Weighted clusters for the transverse-field Ising ferromagnet on the frustrated bilayer triangular lattice, J = (−1, −0.5, −0.5), h = 6

Spins 1/2 with Pauli matrices X, Y, Z sit on the infinite frustrated bilayer triangular lattice. Its 2D cell has two sites (A1, A2), and A1(1,0) is A1 shifted by (1,0) cells. Each cell's 13 bonds form three symmetry classes:
class 1, J₁ = −1: A1–A1(1,0), A1–A1(0,1), A1–A1(1,−1), A2–A2(1,0), A2–A2(0,1), A2–A2(1,−1) (in a layer, making separate nets)
class 2, J₂ = −0.5: A1–A2 (rungs, making dimers)
class 3, J₃ = −0.5: A1–A2(1,0), A1–A2(−1,0), A1–A2(0,1), A1–A2(0,−1), A1–A2(1,−1), A1–A2(−1,1) (diagonals between the layers, making a connected net)
H = Σ J ZᵢZⱼ − h Σ Xᵢ counts each bond once, with h = 6. Bound the ground-state energy per site, e.

Bounds are rounded outwards (lower ones down, upper ones up), and a tiny safety margin can shift even round values. Gaps and percentages come from the printed numbers.

Let z₁, z₂, z₃ be the means of ⟨ZZ⟩ over each class and x that of ⟨X⟩ over the sites. Then e = −3z₁ − 0.25 z₂ − 1.5 z₃ − 6x. A site's X term anticommutes with its half of its bonds, of norm 4.75. Their squares add, so e ≥ −√(6² + 4.75²) ≥ −7.6527.

Any state bounds e from above. These repeat a unit along the given cell vectors, perhaps with commuting or disjoint gates on top, so that interval arithmetic can evaluate them on the infinite lattice.
optimized unit | repeated by | e ≤
two unentangled spins | (1,0) (0,1) | −6.6447
two spins with 13 commuting gates exp(−iθSᶻSᶻ), one a bond, in local axes | (1,0) (0,1) | −6.6646
one 16-site cluster | (3,−2) (1,2) | −6.6564
one 16-site cluster joined by four 4-site gates | (2,0) (2,−4) | −6.6618

For Anderson's cluster bound, spread one cell's total couplings, −6 for z₁, −0.5 for z₂, −3 for z₃ and −12 for x, over the matching terms in a cluster, to make an operator W. Averaged over its symmetry copies, ⟨W⟩ = 2e in the ground state, so e ≥ λ/2 for its lowest eigenvalue λ. The weights can be tuned, and other terms added with weights that cancel over equivalent places, since neither changes that average. These are six of 50 clusters tried with tuned weights, each the best trade-off of bound and simplicity in its size range, except II, picked as a weaker contrast:
I, a tetrahedron with one of its 20 neighbours: A1, A2, A2(1,0), A2(0,1), A2(1,1)
II, a triangle with two of its 17 neighbours: A1, A2, A2(1,0), A2(0,−1), A2(−1,1)
III, a 5-site simplex with two of its 19 neighbours: A1, A2, A1(1,0), A2(1,0), A2(0,1), A2(1,1), A2(−1,1)
IV, a class-1 triangle with six of its 21 neighbours: A1, A1(1,0), A1(0,1), A2, A2(1,0), A2(0,1), A1(1,1), A1(1,−1), A1(−1,1)
V, a class-3 bond with eight of its 18 neighbours: A1, A2(1,0), A2, A1(1,0), A1(−1,0), A2(2,0), A1(0,1), A2(0,1), A1(1,−1), A2(1,−1)
VI, a class-2 bond with its twelve neighbours: A1, A2, A1(1,0), A1(−1,0), A1(0,1), A1(0,−1), A2(1,0), A2(−1,0), A2(0,1), A2(0,−1), A1(1,−1), A1(−1,1), A2(1,−1), A2(−1,1)

The table has certified lower bounds on e, with the number of free weights in brackets. The gap is from a row's best bound to the best trial state's energy, relative to that energy's magnitude, 6.6646.
cluster | sites | bonds by class | equal weights | tuned weights | added pair terms | added three-site terms | gap | seconds
I | 5 | 5+1+2 | −7.0250 | −6.9352 (5) | −6.9349 (9) | −6.9349 (18) | 4.1% | <0.1
II | 5 | 3+1+3 | −7.0583 | −6.9627 (2) | none free | none free | 4.5% | <0.1
III | 7 | 8+2+6 | −6.8818 | −6.8119 (9) | −6.8108 (21) | −6.8106 (90) | 2.2% | 0.8
IV | 9 | 12+3+12 | −6.8171 | −6.7586 (5) | −6.7565 (11) | −6.7563 (61) | 1.4% | 2
V | 10 | 12+4+12 | −6.9133 | −6.7401 (11) | −6.7350 (33) | −6.7345 (167) | 1.0% | 42
VI | 14 | 24+7+24 | −6.7648 | −6.6903 (4) | −6.6863 (10) | not run | 0.33% | 25
On VI, tuned weights close 74% of the gap from −6.7648 and added pair terms 4.0%.

Number the sites of V from 1 to 10. Each row's terms share its weight evenly.
for | terms | equal weight | mean in a ground state of that W | tuned weight
z₁ | 1–4, 2–3 | −1 | 0.664 | −1.5
z₁ | 1–5, 2–6 | −1 | 0.391 | −1.2
z₁ | 1–7, 1–9, 2–8, 2–10 | −2 | 0.592 | −2.6
z₁ | 3–8, 3–10, 4–7, 4–9 | −2 | 0.588 | −0.7
z₂ | 1–3, 2–4 | −0.25 | 0.645 | −0.6
z₂ | 7–8, 9–10 | −0.25 | 0.499 | 0.1
z₃ | 1–2 | −0.25 | 0.652 | −0.9
z₃ | 1–8, 1–10, 2–7, 2–9 | −1 | 0.572 | −1.6
z₃ | 3–4 | −0.25 | 0.642 | −0.1
z₃ | 3–5, 4–6 | −0.5 | 0.363 | −0.1
z₃ | 3–7, 3–9, 4–8, 4–10 | −1 | 0.568 | −0.3
x | 1, 2 | −2.4 | 0.590 | −6.3
x | 3, 4 | −2.4 | 0.604 | −2.2
x | 5, 6 | −2.4 | 0.902 | −0.6
x | 7, 8, 9, 10 | −4.8 | 0.719 | −2.9
Equal weights let x be 0.590 on site 1 but 0.902 on the equivalent site 5. Tuning gives these two terms the weights −3.2 and −0.30, and both means become 0.712 in a mixture of the tuned W's lowest states. With these rounded weights, interval Cholesky factorization proves W ≥ −13.4811, so e ≥ −6.7406. The table's −6.7401 comes from a separate certificate, with the weights tuned to seven decimals.

That optimum still tells apart operators that the lattice makes equivalent. Added terms equalize the set below, the best of up to four tried, using four of the 22 further free weights.
added terms | mean beforehand | weight
Y₁Y₂ | −0.064 | −0.8
Y₁Y₈, Y₁Y₁₀, Y₂Y₇, Y₂Y₉ | −0.058 | 0.16
Y₃Y₄ | −0.053 | −0.01
Y₄Y₆, Y₃Y₅ | −0.052 | 0.19
Y₄Y₈, Y₄Y₁₀, Y₃Y₇, Y₃Y₉ | −0.052 | 0.46
The 15 earlier weights are now −1.49, −1.49, −2.77, −0.25, −0.55, 0.05, −2.56, −1.42, −0.09, 0.32, 0.75, −8.66, −0.78, −0.57, −1.99. With this rounding, W ≥ −13.4759, so e ≥ −6.7380, a gain of 0.0026. The table's −6.7350 comes from a separate certificate, with all 33 free weights tuned to seven decimals.

The best lower bound is the table's entry for VI with added pair terms, whose certificate isn't printed. So −6.6863 ≤ e ≤ −6.6646, which is 0.0199 to 0.0416 below the unentangled state's −6.6447. Quantum Monte Carlo on 968 sites at temperature 1/10 gives an uncertified −6.6651 ± 0.0020.
uncertified mean | optimum of cluster VI | best trial state | difference × coefficient in e
z₁ | 0.5576 | 0.5893 | −0.0951
z₂ | 0.5489 | 0.5852 | −0.0091
z₃ | 0.5490 | 0.5840 | −0.0525
x | 0.6754 | 0.6457 | 0.1782
The last column adds up to 0.0215, which differs from cluster VI's gap of 0.0217 owing to rounding.

Retuning cluster V, without added terms, at other values of h gives these bounds, beside its uncertified means:
h | e ≥ | z₁ | z₂ | z₃ | x
0 | −4.7501 | 1.00 | 1.00 | 1.00 | 0.00
2 | −4.9611 | 0.96 | 0.96 | 0.96 | 0.21
4 | −5.6031 | 0.81 | 0.81 | 0.81 | 0.43
8 | −8.3840 | 0.26 | 0.22 | 0.23 | 0.90
10 | −10.2517 | 0.15 | 0.11 | 0.13 | 0.96
14 | −14.1497 | 0.08 | 0.05 | 0.06 | 0.99
Used as a trial state at another h, the original ground state has energy e + (−x)(h − 6), which can't be below that row's bound. Since e ≤ −6.6646, h = 8 gives x ≤ (−8.3840 + 6.6646)/(−2) ≤ 0.860 and h = 4 gives x ≥ (−5.6031 + 6.6646)/2 ≥ 0.530.